The order of the levels of a one-electron model of Os¹⁴⁺

In the continuum in three dimensions, H = −½∇² + V(r) in atomic units, with V(r) = −(15 + 61/(1 + 4.8(e^(1.4r) − 1)))/r. The parameters are round model values. A level's label starts with its number of radial nodes plus ℓ + 1. In what order do the bound levels come, as 62 spin-½ particles fill them, and how short a proof does each step have?

Bounds are rounded outwards (lower ones down, upper ones up), and each staircase's heights away from the curve that it bounds, sometimes with an extra margin. Gaps between levels come from the printed numbers.

At a fixed energy ε, w = √r times the radial function obeys w″ = Qw in the variable ln r, with Q = (ℓ + ½)² + 2r²(V − ε). By Sturm's theorem its zeros count the sector's levels below ε, and raising Q can only remove zeros. So a staircase above Q can prove that one level is below ε, and a staircase below Q that the next is above. The table lists consecutive levels from a validated integration, leaving out the deepest, with the running number of states. It then gives the gap to the next level, between the middles of their intervals and relative to the lower one's binding energy, a separating ε, and the fewest steps found for the two staircases, with at most 60 each and round radii.

level | E between | states | gap | ε | steps
3p | −115.0 and −114.9 | 18 | 12% | −108 | 55 + 20
3d | −100.9 and −100.8 | 28 | 58% | −71 | 7 + 11
4s | −41.92 and −41.91 | 30 | 7.8% | – | none found
4p | −38.67 and −38.66 | 36 | 16% | – | none found
4d | −32.63 and −32.62 | 46 | 24% | −27 | 16 + 13
4f | −24.82 and −24.81 | 60 | 30% | −23 | 20 + 21
5s | −17.36 and −17.35 | 62 | 8.1% | – | none found
5p | −15.95 and −15.94 | 68 | 16% | – | none found
5d | −13.41 and −13.40 | 78 | 23% | −11.2 | 18 + 21
5f | −10.31 and −10.30 | 92 | – | – | –
In this model the 62 particles close the 5s shell, at least 1.40 below 5p.

Two of these pairs of staircases are written out below. On a step of height ±k², let a be k times its length in ln r. Then y = w′/w becomes k(y + k tanh a)/(k + y tanh a) for +k², and k(y − k tan a)/(k + y tan a) for −k². A finite first step starts w at y = k, and the last step adds a zero if it's entered with y < −k. A wall is an infinitely high step, which starts w at zero or ends the count. Each row gives the radius where a step ends, its height (proved in interval arithmetic), a, the new y and the zeros so far. The proof itself uses unrounded a and y.

For 3d < −71, Q = 6.25 − 30r + 142r² − 610r/(24e^(1.4r) − 19), and a staircase above Q must give at least one zero:
r | height | a | y | zeros
0.051 | 6.26 | – | 2.502 | 0
0.083 | 0.5 | 0.3444 | 1.260 | 0
0.115 | −1.62 | 0.4150 | 0.4865 | 0
0.235 | −2.94 | 1.225 | −2.392 | 0
0.31 | 0.12 | 0.09595 | −6.950 | 0
0.5 | 16.36 | 1.934 | 4.740 | 1
∞ | wall | – | – | 1

For 4s > −71, Q = 0.25 − 30r + 142r² − 610r/(24e^(1.4r) − 19), and a staircase below Q must give at most three zeros:
r | height | a | y | zeros
0.00105 | 0.09 | – | 0.3000 | 0
0.0028 | −0.17 | 0.4044 | 0.09420 | 0
0.005 | −0.49 | 0.4059 | −0.1953 | 0
0.0082 | −0.94 | 0.4796 | −0.7815 | 0
0.0135 | −1.64 | 0.6385 | −3.166 | 0
0.038 | −4.36 | 2.161 | −0.01469 | 1
0.056 | −5.9 | 0.9419 | −3.382 | 1
0.31 | −9.81 | 5.360 | 0.3135 | 3
0.4 | −5.89 | 0.6186 | −1.295 | 3
0.52 | 0.36 | 0.1574 | −1.812 | 3
∞ | 12.71 | – | k ≈ 3.565 | 3

For 4d < −27, Q = 6.25 − 30r + 54r² − 610r/(24e^(1.4r) − 19), and a staircase above Q must give at least two zeros:
r | height | a | y | zeros
0.033 | 6.26 | – | 2.502 | 0
0.052 | 2.04 | 0.6495 | 1.658 | 0
0.067 | 0.18 | 0.1075 | 1.201 | 0
0.083 | −1.07 | 0.2215 | 0.7673 | 0
0.1 | −2.23 | 0.2782 | 0.2971 | 0
0.12 | −3.29 | 0.3307 | −0.3082 | 0
0.145 | −4.36 | 0.3951 | −1.256 | 0
0.24 | −5.46 | 1.177 | 23.28 | 1
0.39 | −7.84 | 1.359 | 0.2574 | 1
0.45 | −6.84 | 0.3743 | −0.7411 | 1
0.51 | −5.37 | 0.2900 | −1.584 | 1
0.58 | −3.07 | 0.2254 | −2.505 | 1
0.67 | 0.74 | 0.1241 | −3.745 | 1
0.8 | 7.87 | 0.4975 | −6.360 | 1
1.1 | 31.38 | 1.784 | 14.59 | 2
∞ | wall | – | – | 2

For 4f > −27, Q = 12.25 − 30r + 54r² − 610r/(24e^(1.4r) − 19), and a staircase below Q must give no zeros:
r | height | a | y | zeros
0.094 | 3.06 | – | 1.749 | 0
0.125 | 1.39 | 0.3360 | 1.439 | 0
0.15 | 0.33 | 0.1047 | 1.189 | 0
0.175 | −0.5 | 0.1090 | 0.9385 | 0
0.205 | −1.27 | 0.1783 | 0.6395 | 0
0.24 | −1.88 | 0.2161 | 0.3070 | 0
0.41 | −2.35 | 0.8209 | −1.102 | 0
0.47 | −1.57 | 0.1711 | −1.555 | 0
0.54 | −0.41 | 0.08890 | −2.057 | 0
0.62 | 1.53 | 0.1709 | −2.572 | 0
0.75 | 4.49 | 0.4034 | −3.289 | 0
1.55 | 10.89 | 2.396 | −2.205 | 0
∞ | 90.53 | – | k ≈ 9.515 | 0